Valence bonds for a Heisenberg magnet on an open ladder of three rungs

Site i has spin sᵢ and spin vector Sᵢ (ħ = 1). Enclose the lowest level E₀ of total spin 0, for
  (a) H = S₁·S₂ + S₁·S₃ + S₂·S₄ + 3S₃·S₄ + S₃·S₅ + S₄·S₆ + S₅·S₆, with all spins 1/2
  (b) H = −S₁·S₂ + 2S₁·S₃ + 2S₂·S₄ + 3S₃·S₄ + 2S₃·S₅ + 2S₄·S₆ − S₅·S₆, with all spins 1/2
  (c) H = S₁·S₂ + 2S₁·S₃ + 2S₂·S₄ + S₃·S₄ + 2S₃·S₅ + 2S₄·S₆ + S₅·S₆, with all spins 1/2
  (d) H = 3S₁·S₂ + S₁·S₃ + S₂·S₄ + 2S₃·S₄ + S₃·S₅ + S₄·S₆ + 3S₅·S₆, with all spins 1/2

Bounds, including those on percentages, are rounded outwards (lower ones down, upper ones up). Percentages come from the rounded numbers as printed.

(a) Let (i j) be the singlet ↑ᵢ↓ⱼ − ↓ᵢ↑ⱼ. A basis is a = (1 2)(3 4)(5 6), b = (1 6)(2 3)(4 5), c = (1 2)(3 6)(4 5), d = (1 4)(2 3)(5 6), e = (1 6)(2 5)(3 4). The operator Tᵢⱼ = ½ − 2Sᵢ·Sⱼ is 1 minus the swap, and crossed bonds reduce by (1 3)(2 4) = (1 2)(3 4) + (1 4)(2 3). It turns a, b, c, d, e into
  T₁₂: 2a, −c, 2c, −a, −a
  T₁₃: a + d, b + c, b + c, a + d, −a − b − c − d
  T₂₄: a + d, b + e, −a − b − d − e, a + d, b + e
  T₃₄: 2a, −e, −a, −a, 2e
  T₃₅: a + c, b + e, a + c, −a − b − c − e, b + e
  T₄₆: a + c, b + d, a + c, b + d, −a − b − c − d
  T₅₆: 2a, −d, −a, 2d, −a
Here H = 9/4 + K/2 with K = −T₁₂ − T₁₃ − T₂₄ − 3T₃₄ − T₃₅ − T₄₆ − T₅₆, and
  Ka = −14a − 2c − 2d
  Kb = −4b + e
  Kc = 3a − 5c + d + e
  Kd = 3a + c − 5d + e
  Ke = 4a + 2c + 2d − 8e

The characteristic polynomial is x⁵ + 36x⁴ + 492x³ + 3208x² + 10032x + 12096 = (x + 4)(x + 6)(x³ + 26x² + 208x + 504). At x = −12.93 − u, x³ + 26x² + 208x + 504 is −(u³ + 12.79u² + 37.1947u + 0.333…), which has no zero for u ≥ 0, and at x = −12.92 it has the other sign, about 0.037. The factor x + 6 vanishes at −6 and x + 4 vanishes at −4. So the lowest root lies between −12.93 and −12.92. Hence −4.215 ≤ E₀ ≤ −4.21. The best single pairing, (1 2)(3 4)(5 6), has −15/4, so resonance supplies between 10% and 12% of E₀.

(b) Here H = 9/4 + K/2 with K = T₁₂ − 2T₁₃ − 2T₂₄ − 3T₃₄ − 2T₃₅ − 2T₄₆ + T₅₆, and
  Ka = −10a − 4c − 4d
  Kb = −8b − 3c − 3d − e
  Kc = −4c + 2d + 2e
  Kd = 2c − 4d + 2e
  Ke = 2a + 4c + 4d − 10e

The characteristic polynomial is x⁵ + 36x⁴ + 480x³ + 2864x² + 6960x + 3456 = (x + 6)(x + 8)(x³ + 22x² + 124x + 72). At x = −12.65 − u, x³ + 22x² + 124x + 72 is −(u³ + 15.95u² + 47.4675u + 0.389…), and at x = −12.64 it is about 0.083. The factor x + 8 vanishes at −8 and x + 6 vanishes at −6. So the lowest root lies between −12.65 and −12.64. Hence −4.075 ≤ E₀ ≤ −4.07. The best single pairing, (1 6)(2 4)(3 5), has −3, so resonance supplies between 26% and 27% of E₀.

(c) Here H = 11/4 + K/2 with K = −T₁₂ − 2T₁₃ − 2T₂₄ − T₃₄ − 2T₃₅ − 2T₄₆ − T₅₆, and
  Ka = −14a − 4c − 4d
  Kb = −8b − c − d − 3e
  Kc = −8c + 2d + 2e
  Kd = 2c − 8d + 2e
  Ke = 6a + 4c + 4d − 6e

The characteristic polynomial is x⁵ + 44x⁴ + 736x³ + 5840x² + 21808x + 30080 = (x + 8)(x + 10)(x³ + 26x² + 188x + 376). At x = −15.35 − u, x³ + 26x² + 188x + 376 is −(u³ + 20.05u² + 96.6675u + 0.420…), and at x = −15.34 it is about 0.54. The factor x + 10 vanishes at −10 and x + 8 vanishes at −8. So the lowest root lies between −15.35 and −15.34. Hence −4.925 ≤ E₀ ≤ −4.92. The best single pairing, (1 2)(3 5)(4 6), has −15/4, so resonance supplies between 23% and 24% of E₀.

(d) Here H = 3 + K/2 with K = −3T₁₂ − T₁₃ − T₂₄ − 2T₃₄ − T₃₅ − T₄₆ − 3T₅₆, and
  Ka = −20a − 2c − 2d
  Kb = −4b + 2c + 2d
  Kc = 4a − 9c + d + e
  Kd = 4a + c − 9d + e
  Ke = 8a + 2c + 2d − 6e

The characteristic polynomial is x⁵ + 48x⁴ + 856x³ + 7128x² + 27712x + 40320 = (x + 4)(x + 10)(x³ + 34x² + 340x + 1008). At x = −18.71 − u, x³ + 34x² + 340x + 1008 is −(u³ + 22.13u² + 117.9123u + 0.919…), and at x = −18.7 it is 0.257. The factor x + 10 vanishes at −10 and x + 4 vanishes at −4. So the lowest root lies between −18.71 and −18.7. Hence −6.355 ≤ E₀ ≤ −6.35. The best single pairing, (1 2)(3 4)(5 6), has −6, so resonance supplies between 5.5% and 5.6% of E₀.